A particle in a floor plan of seven rectangles

· · · A
B C D E
F G · ·

The columns are 3, 2, 1 and 2 wide, and the rows, from the top, 2, 1 and 2 high. Bound the lowest eigenvalue λ of the continuum −∇² in the lettered region, with ψ = 0 on its walls. Then bound the probabilities of some well-occupied rectangles.

Bounds, including those on probabilities, are rounded outwards (lower ones down, upper ones up). Gaps and the probabilities' ranges come from the printed bounds.

Enlarging the region lowers λ, so the enclosing 8×5 box gives λ ≥ π²(1/64 + 1/25) ≥ 0.5489. Rounding it into a disc of the same area 22 also lowers it (Faber–Krahn), so λ ≥ 2.4048²π/22 ≥ 0.8258. Along a wall-to-wall chord of length ℓ, the kinetic energy is at least π²/ℓ² per unit probability. Summed over the axis-parallel chords through a point, 1/ℓ² is 1/64 + 1/9 = 73/576 in B, C and E; 1/25 + 1/9 = 34/225 in F and G; 1/9 + 1/4 = 13/36 in A; 1/64 + 1 = 65/64 in D. So λ ≥ 73π²/576 ≥ 1.250.

The inscribed 5×3 rectangle BCFG gives λ ≤ 34π²/225 ≤ 1.492.

Hersch's method gives each shared edge its own number p, and adds p∫ψ² over that edge to the energy on one side and −p∫ψ² on the other, which changes nothing in total. Each rectangle then separates into intervals with these Robin coefficients at their ends (∞ at walls), and λ is at least the lowest rectangle's level. The table gives each interval's two coefficients and its ground state, with rounded constants and coordinates measured within the rectangle, and adds up the exact levels, each rounded down.

rectangle | x ends: ground state | y ends: ground state | level ≥
A | (∞, ∞): sin(πx/2) | (−1.03, ∞): sinh(0.992(2−y)) | 2.4674 − 0.9836 = 1.4838
B | (∞, 0.21): sin(0.631x) | (−0.609, ∞): sin(1.04(1−y)) | 0.3978 + 1.0853 = 1.4831
C | (−0.21, 2.891): sin(0.501(2−x) + 0.17) | (−0.551, ∞): sin(1.11(1−y)) | 0.2511 + 1.2322 = 1.4833
D | (−2.891, 1.639): cosh(2.90(1−x) + 0.64) | (∞, ∞): sin(πy) | −8.3863 + 9.8696 = 1.4833
E | (−1.639, ∞): sinh(1.63(2−x)) | (∞, 1.03): sin(2.04y) | −2.6708 + 4.1560 = 1.4852
F | (∞, 0.182): sin(0.619x) | (∞, 0.609): sin(1.05y) | 0.3830 + 1.0993 = 1.4823
G | (−0.182, ∞): sin(0.649(2−x)) | (∞, 0.551): sin(1.03y) | 0.4207 + 1.0626 = 1.4833

Hence λ ≥ 1.4823, set by F. Subdividing tightens this. Each row below uses the optimal p on its grid for the lower bound, and Rayleigh–Ritz with piecewise biquadratic functions for the upper one. Graded parts grow as 1:3:5:… from both ends.

parts per side | numbers p | functions | lower | upper | gap/upper | time
1 | 7 | 15 | 1.4828 | 1.5004 | 1.2% | 5 ms
2 equal | 42 | 85 | 1.4842 | 1.4885 | 0.29% | 10 ms
4 equal | 196 | 393 | 1.4855 | 1.4871 | 0.11% | 20 ms
8 equal | 840 | 1681 | 1.48620 | 1.48691 | 0.048% | 70 ms
8 graded | 840 | 1681 | 1.48653 | 1.48686 | 0.022% | 80 ms
16 graded | 3472 | 6945 | 1.486731 | 1.486821 | 0.0061% | 0.3 s

The certificate's 1.4823 closes 98% of the gap between the chords' 1.250 and the upper bound 1.486821.

Add a potential ±v where the ground state has probability P. As a trial state it gives λ(±v) ≤ λ ± vP, so with λ ≤ 1.486821, Hersch's lower bounds on λ(+v) and λ(−v) confine P.

place | v | λ(+v) ≥ | λ(−v) ≥ | proved range of P | best trial state
F | 0.05 | 1.514043 | 1.458803 | 54.4% to 56.1% | 55.3%
G | 0.05 | 1.498970 | 1.473938 | 24.2% to 25.8% | 25.0%
B | 0.1 | 1.499894 | 1.473011 | 13.0% to 13.9% | 13.4%
C | 0.1 | 1.492833 | 1.480272 | 6.0% to 6.6% | 6.3%